Exactly solvable pieces for the spin-3/2 Heisenberg model on the centred pyrochlore lattice, J = (1, 1/3)

Spins 3/2 sit on the infinite centred pyrochlore lattice (an extra site inside every tetrahedron). Its 3D cell has six sites (A1 to A4, B1, B2), and A2(0,1,0) is A2 shifted by (0,1,0) cells. Each cell's 20 bonds form two symmetry classes:
class 1, J₁ = 1: A1–A2, A1–A2(0,1,0), A1–A3, A1–A3(1,0,0), A1–A4, A1–A4(0,0,−1), A2–A3, A2–A3(1,−1,0), A2–A4, A2–A4(0,−1,−1), A3–A4, A3–A4(−1,0,−1) (making a connected net)
class 2, J₂ = 1/3: A1–B1, A1–B2, A2–B1(0,−1,0), A2–B2, A3–B1(−1,0,0), A3–B2, A4–B1(0,0,1), A4–B2 (spokes, making a connected net)
H = Σ J Sᵢ·Sⱼ counts each bond once, with ħ = 1. Bound the ground-state energy per site, e.

Decimal bounds are rounded outwards (lower ones down, upper ones up). Gaps and percentages come from the printed numbers.

Let cₖ be the mean of ⟨S·S⟩ over class k. The classes have 2 and 4/3 bonds per site, so e = 2c₁ + (4/9)c₂. An operator inequality on a small piece, averaged over its symmetry copies, constrains c₁ and c₂ in any state. Minimizing e under such constraints gives a lower bound. A piece's sites are numbered as listed, and a sum of spins shares its letter with its quantum number.

Single bonds allow −15/4 ≤ c₁, c₂ ≤ 9/4, so e ≥ −55/6, with the optimum c = (−15/4, −15/4).

Stars.
(a) On the six-arm star {A1, A2, A3, A4, A2(0,1,0), A3(1,0,0), A4(0,0,−1)}, K = S₂+…+S₇ and T = S₁+K give S₁·K = (1/2)T(T+1) − (1/2)K(K+1) − 15/8, with minimum −15 at (K, T) = (9, 15/2) (next −27/2 at (8, 13/2), then −12 at (7, 11/2)). Its six bonds of class 1 give 6c₁ ≥ −15, which the last optimum's −45/2 violates.
(b) On the eight-arm star {A1, A2, A3, A4, B1, B2, A2(0,1,0), A3(1,0,0), A4(0,0,−1)}, K = S₂+…+S₉ and T = S₁+K give S₁·K = (1/2)T(T+1) − (1/2)K(K+1) − 15/8, with minimum −39/2 at (K, T) = (12, 21/2) (next −18 at (11, 19/2), then −33/2 at (10, 17/2)). Its bonds 1–2, 1–3, 1–4, 1–7, 1–8, 1–9 (class 1) and 1–5, 1–6 (class 2) give 6c₁ + 2c₂ ≥ −39/2, which the last optimum's −30 violates.
By (a) and (b), e = (1/9)(6c₁) + (2/9)(6c₁ + 2c₂) ≥ −5/3 − 13/3 = −6, now at c = (−5/2, −9/4).

Simplices.
(c) On the tetrahedron {A1, A2, A3, A4}, T = S₁+S₂+S₃+S₄ gives S₁·S₂ + S₁·S₃ + S₁·S₄ + S₂·S₃ + S₂·S₄ + S₃·S₄ = (1/2)T(T+1) − 15/2, with minimum −15/2 at T = 0 (next −13/2 at 1, then −9/2 at 2). Its six bonds of class 1 give 6c₁ ≥ −15/2, which the last optimum's −15 violates.
(d) On the 5-site simplex {A1, A2, A3, A4, B2}, T = S₁+…+S₅ gives (the sum of all pairs' products among S₁, S₂, S₃, S₄, S₅) = (1/2)T(T+1) − 75/8, with minimum −9 at T = 1/2 (next −15/2 at 3/2, then −5 at 5/2). Its bonds 1–2, 1–3, 1–4, 2–3, 2–4, 3–4 (class 1) and 1–5, 2–5, 3–5, 4–5 (class 2) give 6c₁ + 4c₂ ≥ −9, which the last optimum's −24 violates.
By (c) and (d), e = (2/9)(6c₁) + (1/9)(6c₁ + 4c₂) ≥ −5/3 − 1 = −8/3, now at c = (−5/4, −3/8).

Complete multipartite pieces gain nothing, as c = (−5/4, −3/8) still satisfies all 4 inequalities kept for these pieces, which aren't listed here.

Pieces with weighted inner bonds.
(e) On the 7-site piece {A1, A2, A3, A4, A2(0,1,0), A3(1,0,0), A4(0,0,−1)}, K = S₂+S₃+S₄, L = S₅+S₆+S₇, M = K+L and T = S₁+M give 5S₁·M + 3(S₅·S₆ + S₅·S₇ + S₆·S₇) + 3(S₂·S₃ + S₂·S₄ + S₃·S₄) = (5/2)T(T+1) − (5/2)M(M+1) + (3/2)L(L+1) + (3/2)K(K+1) − 345/8, with minimum −105/2 at (K, L, M, T) = (3/2, 3/2, 3, 3/2), (3/2, 5/2, 4, 5/2) and (5/2, 5/2, 5, 7/2) (next −99/2), up to swapping like groups of sites. Its twelve bonds of class 1, counted with their weights, give 48c₁ ≥ −105/2, which the last optimum's −60 violates.
(f) On the 9-site piece {A1, A2, A3, A4, B2, B1, A2(0,1,0), A3(1,0,0), A4(0,0,−1)}, K = S₂+S₃+S₄+S₅, L = S₆+S₇+S₈+S₉, M = K+L and T = S₁+M give 4S₁·M + 3(S₆·S₇ + S₆·S₈ + S₆·S₉ + S₇·S₈ + S₇·S₉ + S₈·S₉) + 3(S₂·S₃ + S₂·S₄ + S₂·S₅ + S₃·S₄ + S₃·S₅ + S₄·S₅) = 2T(T+1) − 2M(M+1) + (3/2)L(L+1) + (3/2)K(K+1) − 105/2, with minimum −57 at (K, L, M, T) = (1, 1, 2, 1/2), (1, 2, 3, 3/2) and (2, 2, 4, 5/2) (next −54), up to swapping like groups of sites. Its twelve class-1 and eight class-2 bonds, counted with their weights, give 42c₁ + 26c₂ ≥ −57, which the last optimum's −249/4 violates.
By (e) and (f), e = (25/936)(48c₁) + (2/117)(42c₁ + 26c₂) ≥ −875/624 − 38/39 = −1483/624, now at c = (−35/32, −177/416).

Trial states give upper bounds.
Point the spins in a plane, with A1 at 0°, A2 at 150°, A3 at 150°, A4 at 300°, B1 at 180°, B2 at 330°, and turn them by 0°, 210° and 90° per cell along the three axes. Then c₁ = (3/8)cos 0° + (3/8)cos 60° + (3/2)cos 150° and c₂ = (9/8)cos 30° + (9/8)cos 180°, so e ≤ −1.5400.
Put A3 and A4 down and A1, A2, B1 and B2 up in every cell. Then 8 of 12 and 4 of 8 bonds are antiparallel, so c = (−3/4, 0) and e ≤ −3/2 = −1.5.
On each antiparallel bond of class 1, with i up and j down, now apply exp(−2iθ SˣᵢSʸⱼ), and write s = sin θ, u = cos θ. These gates commute, and a partner of spin S shortens a site's mean spin by u^(2S). Summing 2S over a site's partners gives m = 12 (A1, A2, A3, A4) and 0 (B1, B2). With g = uᵐ⁻¹, a gated bond's ⟨S·S⟩ is multiplied by gᵢgⱼ + s(gᵢ + gⱼ), and any other's by u^(2S) for each partner that its ends don't share:
  c₁ = (3/4)u¹² − (3/2)u²² − 3su¹¹
  c₂ = 0
At s = 0.12, c ≈ (−0.923697, 0) and e ≤ −1.8473.

Each row keeps the pieces above it, except in the last column. Gaps run from the exact fractions above to the −1.8473 of the gated state, relative to its magnitude.
pieces added | inequalities kept for these pieces (the strongest for each left side) | e ≥ | gap | e ≥ from these and single bonds
single bonds | 4 | −9.1667 | 396% | −9.1667
stars | 6 | −6.0000 | 225% | −6.0000
simplices | 4 | −2.6667 | 44% | −2.6667
complete multipartite pieces | 4 | −2.6667 | 44% | −5.0000
pieces with weighted inner bonds | 190 | −2.3767 | 29% | −2.3767
The last column also rests on:
  6c₁ + 3c₂ ≥ −45/4, from equal weights on the triangular bipyramid {A2(0,1,0), A3(1,0,0), A4(0,0,−1), A1, B1}
  for complete multipartite pieces, e = (5/9)(−c₂) + (1/3)(6c₁ + 3c₂) ≥ −5/4 − 15/4 = −5
Of the inequalities kept in all rows together, 197 aren't printed above, as no bound in the table needs them.

So −2.3767 ≤ e ≤ −1.8473. The gated state leaves slack 8.1625 in (e) and 18.2047 in (f). Multiplied by 25/936 and 2/117, that is 41% and 59% of the gap of 0.5294. With e ≤ −1.8473, single bonds and the lettered inequalities force −1.094 ≤ c₁ ≤ −0.680; −1.093 ≤ c₂ ≤ 0.766.

Varying J₂ alone also uses:
  6c₁ + 8c₂ ≥ −27/2, from weights 2 (1–2, 1–3, 1–4, 1–5) and 1 (2–3, 2–4, 2–5, 3–4, 3–5, 4–5) on the 5-site simplex {B1, A1, A2(0,1,0), A3(1,0,0), A4(0,0,−1)}
The bound is then a broken line:
J₂ | optimal c | e ≥
0 to 13/14 | (−35/32, −177/416) | −35/16 − (59/104)J₂
13/14 to 2 | (−7/12, −5/4) | −7/6 − (5/3)J₂